Grand potential of free fermions on the Lieb lattice with two types of bond at T = 1/2

The infinite Lieb lattice has sites A, B and C in each cell (r₁,r₂). With a bare letter meaning cell 0, the bonds of type 1 are the translates of A–B and A–C; those of type 2 are the translates of A–B(−1,0) and A–C(0,−1). Spinless fermions hop with the one-particle matrix h, whose elements are −3 on type 1 and −1 on type 2, at zero chemical potential. With Boltzmann's constant 1, bound W = −T ln 2 − Ω, where Ω is the grand potential per site.

Bounds are rounded outwards (lower ones down, upper ones up), and the gaps between them come from the printed numbers.

Over h's eigenvalues ε, Ω = ⟨ε⟩/2 − T⟨ln 2cosh(ε/2T)⟩. So W is the mean of g(x) = (1/2) ln cosh(√x) over the spectrum of x = h². As a sum of T ln(1 + x/ν²) over Matsubara frequencies ν, g has derivatives of alternating sign. The absolute entries of h map the site weights (3, 2, 2) to (16, 12, 12), at most 6 times as much, so x ≤ 36.

Summing the squares in a row of hᵏ gives the diagonal of h²ᵏ.
At A, h²: 2×3² + 2×1² = 20; h⁴: 20² + 4×3² = 436; h⁶: 2×63² + 2×29² + 6×9² + 6×3² = 10160; h⁸: 436² + 4×120² + 4×18² + 4×9² = 249316.
At B and C, h²: 3² + 1² = 10; h⁴: 10² + 9² + 4×3² + 1² = 218; h⁶: 63² + 29² + 3×9² + 3×3² = 5080; h⁸: 218² + 198² + 4×90² + 38² + 2×30² + 2×27² + 10×9² + 2×3² = 124658.

For k = 0, 1, …, the moments mₖ = ⟨xᵏ⟩ begin 1, 40/3, 872/3, 20320/3, 498632/3, 12743200/3, 336375200/3, 9113008000/3. The means of (36 − x)xᵏ begin 68/3, 568/3, 11072/3, 232888/3, 5207552/3, 122380000/3.

A Gauss, Radau or Lobatto rule replaces the spectrum by a few weighted nodes with the same moments up to order K, fixing none, one or both ends of x's range as nodes. The others are the roots of a polynomial that is orthogonal under the weight which vanishes at those ends. The rule integrates a Hermite interpolant of g, whose remainder has one sign, so rules with a node at 0 give lower bounds and the others upper bounds.
K = 1: Lobatto gives (17/27) g(0) + (10/27) g(36), so W ≥ 0.982.
   Gauss gives g(40/3), so W ≤ 1.480.
K = 2: Radau gives (127/327) g(0) + (200/327) g(109/5), so W ≥ 1.215.
   Radau gives (578/705) g(142/17) + (127/705) g(36) ≈ 0.902 + 0.478, so W ≤ 1.380.
K = 3: Lobatto gives (249/692) g(0) + 0.5884 g(1384/71) + (91/1758) g(36) ≈ 0 + 1.095 + 0.137, so W ≥ 1.232.
   Gauss, from the roots of 127x² − 3260x + 6552, gives 0.4766 g(2.198) + 0.52344 g(23.471) ≈ 0.200 + 1.087, so W ≤ 1.287.
K = 4: Radau, from the roots of 91x² − 3865x + 38029, gives 0.34043 g(0) + 0.38833 g(15.485) + 0.27124 g(26.988) ≈ 0 + 0.6295 + 0.6105, so W ≥ 1.240.
   Radau, from the roots of 1494x² − 33151x + 33650, gives 0.4131 g(1.066) + 0.55353 g(21.123) + 0.03335 g(36) ≈ 0.0948 + 1.0802 + 0.0885, so W ≤ 1.264.
K = 5: Lobatto, from the roots of 673x² − 26344x + 237583, gives 0.33686894 g(0) + 0.31107035 g(14.09074) + 0.34020249 g(25.05339) + 0.011858222 g(36) ≈ 0 + 0.4761 + 0.7335 + 0.0315, so W ≥ 1.2411.
   Gauss, from the roots of 38839x³ − 1749760x² + 18802141x − 5167800, gives 0.3600 g(0.2822) + 0.42057 g(16.944) + 0.2194 g(27.83) ≈ 0.0243 + 0.7199 + 0.5027, so W ≤ 1.2469.
K = 6: Radau, from the roots of 7975x³ − 494061x² + 9584940x − 57383459, gives 0.3341 g(0) + 0.1795 g(11.78) + 0.35766 g(20.798) + 0.12869 g(29.376) ≈ 0 + 0.2459 + 0.6916 + 0.3041, so W ≥ 1.2416.
   Radau, from the roots of 6002575x³ − 250511734x² + 2463994036x − 350152650, gives 0.3489 g(0.1442) + 0.357334 g(15.5094) + 0.28592 g(26.080) + 0.007889 g(36) ≈ 0.0123 + 0.5799 + 0.6310 + 0.0209, so W ≤ 1.2441.

Gaps are relative to the last row's midpoint, W ≈ 1.24, and some odd K are skipped.
K | W ≥ | W ≤ | gap/W
6 | 1.2416 | 1.2441 | 0.20%
7 | 1.24174 | 1.24221 | 0.038%
8 | 1.24178 | 1.24197 | 0.015%
10 | 1.241787 | 1.241803 | 0.0013%
12 | 1.2417884 | 1.2417896 | 9.7×10⁻⁵%
These rules and 20 exact moments took 0.09 s. The high-temperature series begins 10/3 − 109/9 + 2032/27 − 1059593/1890 ≈ −494.1, with growing terms. Over a range of T, K = 8 gives:
T | W ≥ | W ≤
2 | 0.694838 | 0.694839
1 | 1.020804 | 1.020810
1/2 | 1.24178 | 1.24197
1/4 | 1.3571 | 1.3584
1/8 | 1.4149 | 1.4185

The derivatives of ½√x tanh(√x/2T) and of √x alternate too. At K = 12, the first gives the energy −1.4718207 ≤ ⟨H − μN⟩ ≤ −1.4718143 per site, hence for the entropy s = (⟨H − μN⟩ − Ω)/T, 0.233082 ≤ s ≤ 0.233098. The second gives −1.4752 ≤ Ω ≤ −1.4727 at T = 0.